Is the CCSD density matrix that of any state? The metaphosphate ion (PO₃⁻) with P–O1 at 2.6 Å, (8e, 8o)

The model geometry is planar D3h, with these bond lengths in Å: each P–O 1.50. From there P–O1 is set to 2.6 Å, the pieces moving rigidly. H is the Coulomb Hamiltonian of 8 electrons in the 8 natural orbitals of a ¹A₁ CASSCF/def2-SVP solution, with 16 inner orbitals (8 a₁, 3 b₁, 5 b₂) kept full. This finite model is defined by its integrals in double precision, and its lower bounds say nothing about the continuum.

Orbitals (C2v labels; main atomic weights; outer means beyond the valence shells):
1 (a₁): σ(P–O2, P–O3); O2/O3 2p 57%, P 3s 34%
2 (b₂): σ(P–O2, P–O3); O2/O3 2p 74%, P 3p 24%
3 (a₂): nonbonding π; O2/O3 2p 98%
4 (a₁): mixed; O1 2p 33%, P 3p 22%, O2/O3 2p 20%
5 (a₁): σ*(P–O1); O1 2p 63%, P 3s 16%
6 (b₁): π*(P–O2, P–O3); P 3p 59%, O2/O3 2p 34%
7 (b₂): σ*(P–O2, P–O3); P 3p 56%, O2/O3 2p 17%, non-valence 16%
8 (a₁): partly outer

The determinant Φ with occupations |22220000⟩ lies at −564.8826 hartree. E is H's lowest singlet eigenvalue, in millihartree (mEh) from there, and −E will be called the correlation energy. Which positivity conditions do the CCSD moments break, and does that take the CCSD energy below E?

Energy bounds are rounded outwards (lower ones down, upper ones up), and the Hartree–Fock, MP2, CCSD and CCSD(T) energies towards E. The bounds' gaps, and the percentages that follow, come from the printed numbers.

⟨H⟩ is linear in the one- and two-electron density matrices (the moments), so its minimum under conditions that every state obeys is a lower bound, here certified in interval arithmetic. The minimizing moments are called the optimum. With annihilators a, occupations n = a†a and their total N, ⟨B†B⟩ ≥ 0 for any linear combination B of monomials aa (D), a†a† (Q) or a†a (G). For aaa (T1) or a†aa (T2), the three-electron terms cancel in ⟨B†B + BB†⟩ ≥ 0. The moments are spin-invariant, and obey the sum rules ⟨X(N − 8)⟩ = ⟨XS_z⟩ = 0 for X = 1 or a†a.

Full CI (480 ¹A₁ functions) gives a state Ψ with the leading weights |22220000⟩ 0.870, |22202000⟩ 0.086, |22020200⟩ 0.011, |21121100⟩ 0.0043, |22110110⟩ 0.0033, |21120101⟩ 0.0027. Ψ proves E ≤ −124.178 and is numerically exact, so a lower bound's gap to that is its own slack. MP2, CCSD (iterated from the CISD amplitudes) and CCSD(T) are floating-point values for the same H, on the restricted Hartree–Fock solution that Φ relaxes to. Its HOMO–LUMO gap is 0.42 hartree. In mEh from Φ, it lies at −9.379, MP2 at −90.737, CCSD at −121.197 and CCSD(T) at −123.807.

The CCSD moments are symmetrized matrix elements between its left (Λ) and right states. They obey the sum rules and give its energy, but since the two states differ, squares need not be positive. Like the optima, they are uncertified. In this selection, n with no arrow counts both spins, and S is an orbital's spin.
rounded mean of | Ψ | CCSD | DQG+T1+T2 | DQG
n₁ | 1.985 | 1.986 | 1.985 | 1.979
n₂ | 1.976 | 1.978 | 1.975 | 1.972
n₃ | 1.960 | 1.963 | 1.960 | 1.950
n₄ | 1.811 | 1.828 | 1.810 | 1.807
n₅ | 0.192 | 0.173 | 0.193 | 0.202
n₆ | 0.040 | 0.038 | 0.041 | 0.048
n₇ | 0.022 | 0.021 | 0.022 | 0.026
n₈ | 0.014 | 0.013 | 0.014 | 0.016
a†₅↑a†₅↓a₄↓a₄↑ | −0.280 | −0.270 | −0.281 | −0.283
a†₆↑a†₆↓a₃↓a₃↑ | −0.109 | −0.110 | −0.110 | −0.115
a†₇↑a†₇↓a₂↓a₂↑ | −0.046 | −0.045 | −0.046 | −0.050
S₃·S₆ | −0.010 | −0.009 | −0.010 | −0.011

An eigenvalue is the least value of a condition's mean square over B with coefficients of norm 1. For the CCSD moments:
condition | eigenvalue | its operator B
D | −0.00011 | 0.54 a₈↓a₅↑ − 0.54 a₈↑a₅↓ + 0.46 a₇↓a₇↑ + 0.39 a₈↓a₈↑ + 0.15 a₅↓a₅↑ + …
Q | −0.00013 | 0.71 a†₃↑a†₃↓ + 0.46 a†₁↑a†₄↓ − 0.46 a†₁↓a†₄↑ − 0.24 a†₄↑a†₄↓ + …
G | −0.00019 | 0.38 a†₂↑a₅↑ + 0.38 a†₂↓a₅↓ + 0.34 a†₂↑a₈↑ + 0.34 a†₂↓a₈↓ + 0.30 a†₁↑a₇↑ + …
T1 | above −10⁻⁵ | –
T2 | −0.00052 | 0.42 n₅↑a₄↑ + 0.37 n₅↓a₄↑ − 0.29 a†₄↓a₅↓a₅↑ + 0.28 n₈↑a₄↑ − 0.26 n₄↓a₄↑ + …

CCSD violates D, for example on orbitals 5 [σ*(P–O1)], 6 [π*(P–O2, P–O3)] and 8 [partly outer]. Take B₁ = a₆↓a₅↑ and B₂ = a₈↑a₆↓.
rounded mean of | Ψ | CCSD
B₁†B₁ = n₅↑n₆↓ | 0.003392 | 0.001096
B₂†B₂ = n₆↓n₈↑ | 0.001145 | 0.001011
B₁†B₂ = −n₆↓a†₅↑a₈↑ | 0.001141 | 0.001080
In the last column the cross term's size exceeds the Cauchy–Schwarz limit √(0.001096×0.001011) = 0.001053. For B = B₁ − B₂, ⟨B†B⟩ = 0.001096 + 0.001011 − 2×0.001080 = −0.000053, against 0.002255 in Ψ.

CCSD violates Q, for example on orbitals 2 [σ(P–O2, P–O3)], 3 [nonbonding π] and 6 [π*(P–O2, P–O3)]. Take B₁ = a†₆↑a†₆↓, B₂ = a†₃↑a†₃↓ and B₃ = a†₂↑a†₂↓.
rounded mean of | Ψ | CCSD
B₁†B₁ = (1−n₆↑)(1−n₆↓) = 1 − n₆↑ − n₆↓ + n₆↑n₆↓ | 0.97264 | 0.97483
B₂†B₂ = (1−n₃↑)(1−n₃↓) = 1 − n₃↑ − n₃↓ + n₃↑n₃↓ | 0.01258 | 0.01235
B₃†B₃ = (1−n₂↑)(1−n₂↓) = 1 − n₂↑ − n₂↓ + n₂↑n₂↓ | 0.00380 | 0.00354
B₁†B₂ = a₆↓a₆↑a†₃↑a†₃↓ = a†₃↑a†₃↓a₆↓a₆↑ | −0.10939 | −0.10974
B₁†B₃ = a₆↓a₆↑a†₂↑a†₂↓ = a†₂↑a†₂↓a₆↓a₆↑ | −0.00566 | −0.00526
B₂†B₃ = a₃↓a₃↑a†₂↑a†₂↓ = a†₂↑a†₂↓a₃↓a₃↑ | 0.00106 | 0.00102
For B = B₁ + 9B₂ − B₃, the last column gives ⟨B†B⟩ = 0.97483 + 81×0.01235 + 0.00354 − 18×0.10974 + 2×0.00526 − 18×0.00102 = −0.00444, against 0.01864 in Ψ.

CCSD violates G, for example on orbitals 2 [σ(P–O2, P–O3)], 3 [nonbonding π], 5 [σ*(P–O1)] and 6 [π*(P–O2, P–O3)]. Take B₁ = a†₆↑a₃↓, B₂ = a†₃↑a₆↓ and B₃ = a†₂↑a₅↓.
rounded mean of | Ψ | CCSD
B₁†B₁ = n₃↓(1−n₆↑) = n₃↓ − n₃↓n₆↑ | 0.97283 | 0.97501
B₂†B₂ = (1−n₃↑)n₆↓ = n₆↓ − n₃↑n₆↓ | 0.01277 | 0.01253
B₃†B₃ = (1−n₂↑)n₅↓ = n₅↓ − n₂↑n₅↓ | 0.00267 | 0.00131
B₁†B₂ = a†₃↓a₆↑a†₃↑a₆↓ = −a†₃↑a†₃↓a₆↓a₆↑ | 0.10939 | 0.10974
B₁†B₃ = a†₃↓a₆↑a†₂↑a₅↓ = a†₂↑a†₃↓a₆↑a₅↓ | 0.00734 | 0.00679
B₂†B₃ = a†₆↓a₃↑a†₂↑a₅↓ = −a†₂↑a†₆↓a₅↓a₃↑ | 0.00133 | 0.00133
For B = B₁ − 9B₂ + 4B₃, the last column gives ⟨B†B⟩ = 0.97501 + 81×0.01253 + 16×0.00131 − 18×0.10974 + 8×0.00679 − 72×0.00133 = −0.00586, against 0.04386 in Ψ.

The lower bounds L are:
conditions | L | gap over −E | seconds
DQ | −401.089 | 223% | 0.1
DQG | −135.748 | 9.3% | 0.2
DQG+T1 | −128.392 | 3.4% | 0.4
DQG+T1+T2 | −124.668 | 0.39% | 2.1
Each comes with an identity ⟨H⟩ − L = a sum of squares, which holds for any moments that obey the sum rules. Split by condition, the certificates found give, in mEh:
certificate | moments | D | Q | G | T1 | T2 | rounding | ⟨H⟩ − L
DQ | Ψ | 126.023 | 150.887 | – | – | – | 0.001 | 276.911
DQ | CCSD | 127.093 | 152.799 | – | – | – | 0.000 | 279.892
DQG | Ψ | 2.363 | 1.638 | 7.568 | – | – | 0.001 | 11.570
DQG | CCSD | 3.005 | 1.669 | 9.877 | – | – | 0.000 | 14.551
DQG+T1 | Ψ | 0.250 | 0.249 | 1.597 | 2.117 | – | 0.001 | 4.214
DQG+T1 | CCSD | 0.432 | 0.263 | 3.626 | 2.875 | – | −0.001 | 7.195
DQG+T1+T2 | Ψ | 0.007 | 0.003 | 0.191 | 0.000 | 0.288 | 0.001 | 0.490
DQG+T1+T2 | CCSD | 0.187 | 0.011 | 0.656 | 0.000 | 2.618 | −0.001 | 3.471

CCSD is at least 2.981 mEh above E (about 2.4% of −E), although no state has its moments. CCSD(T) is at least 0.371 mEh above E (about 0.30% of −E). MP2 is at least 33.441 mEh above E (about 27% of −E).